Three spin-½ fermions in a double well, in one dimension

Three spin-½ fermions (ħ = m = 1) move in the continuum on the whole line, in the potential v(x) = −5/cosh²((x + 1.25)/0.75) − 5/cosh²((x − 1.25)/0.75). They have the Rydberg-dressed repulsion w(r) = 2/[1 + (r/2)⁶]. E is the lowest doublet.

Bounds, including those on v and orbital energies, are rounded outwards (lower ones down, upper ones up). Gaps come from the printed numbers.

Cutting the line at ±7 with Neumann conditions can only lower E, and v ≥ −0.001 outside. With one, two or three particles out there, their repulsion dropped and the rest bounded as below, the energy is at least −6.147 − 0.001 = −6.148, −3.401 − 2 × 0.001 = −3.403 or −3 × 0.001 = −0.003. So a lower bound for |x| < 7 holds on the whole line, up to −6.148.

Inside the cuts, orbitals 1 to 8 have energies of at least −3.401, −3.284, −1.112, −0.482, 0.024, 0.061, 0.271, 0.484. Dropping w gives E ≥ −2 × 3.401 − 3.284 = −10.086.

A preliminary trial state gives E ≤ −7.06. Bazley's inequality w ≥ P[P(w + c)⁻¹P]⁻¹P − c holds for any projection P and shift c > 0. If P keeps the orbital products with energy under the cutoff −7.06 + 3c, all others stay at or above −7.06, and a finite matrix gives the bound. Projected singly, the pairs in the orbitals (1,1,2), even or odd under exchange, would trade means for harmonic means:
pair | number | ⟨w⟩ | 1/⟨1/(w + 0.05)⟩ − 0.05
(1,1) even | 1 | 1.344 | 0.589
(1,2) odd | 1.5 | 1.301 − 0.672 ≈ 0.629 | 0.295
(1,2) even | 0.5 | 1.301 + 0.672 ≈ 1.973 | 1.951
First order is about −10.086 + 1.344 + 1.5 × 0.629 + 0.5 × 1.973 ≈ −6.812. The cutoff −6.91 keeps ten doublets and gives −7.207. The best trial state's main configurations in the first eight orbitals have these uncertified weights.
orbitals | energy | in that matrix's lowest state | in the best trial state (hard-wall orbitals)
(1,1,2) | −2 × 3.401 − 3.284 = −10.086 | 0.9299 | 0.9203
(1,2,3) | −3.401 − 3.284 − 1.112 = −7.797 | 0.0665 | 0.0582
(1,1,4) | −2 × 3.401 − 0.482 = −7.284 | 0.0025 | 0.0178
(2,2,4) | −2 × 3.284 − 0.482 = −7.050 | 0.0010 | 0.0013
(1,1,6) | −2 × 3.401 + 0.061 = −6.741 | left out | 0.0005
(1,1,8) | −2 × 3.401 + 0.484 = −6.318 | left out | 0.0005
all others | – | 0.0001 | 0.0014

Rayleigh–Ritz with walls at ±7 gives upper bounds, and gaps are relative to w's effect, 3.02.
c | cutoff | Neumann states | lower | upper | gap | time
0.05 | −6.91 | 10 | −7.21 | −7.05 | 5.3% | 30 ms
0.3 | −6.16 | 25 | −7.121 | −7.053 | 2.3% | 30 ms
1 | −4.06 | 63 | −7.074 | −7.060 | 0.46% | 40 ms
2 | −1.06 | 256 | −7.0656 | −7.0626 | 0.099% | 70 ms
3 | 1.94 | 632 | −7.06405 | −7.06335 | 0.023% | 0.20 s
With fewer states, Neumann cuts at ±2 give −8.277 inside but only −9.048 outside, and walls there give −5.420. Neumann cuts at ±4 give −7.065 inside and −6.161 outside, and walls there give −7.062. Altogether −7.06405 ≤ E ≤ −7.06335.

Other repulsions give:
w | E
0.2/[1 + (r/2)⁶] | [−9.75945, −9.75940]
0.5/[1 + (r/2)⁶] | [−9.28422, −9.28403]
1/[1 + (r/2)⁶] | [−8.51816, −8.51773]
3/[1 + (r/2)⁶] | [−5.93, −5.68]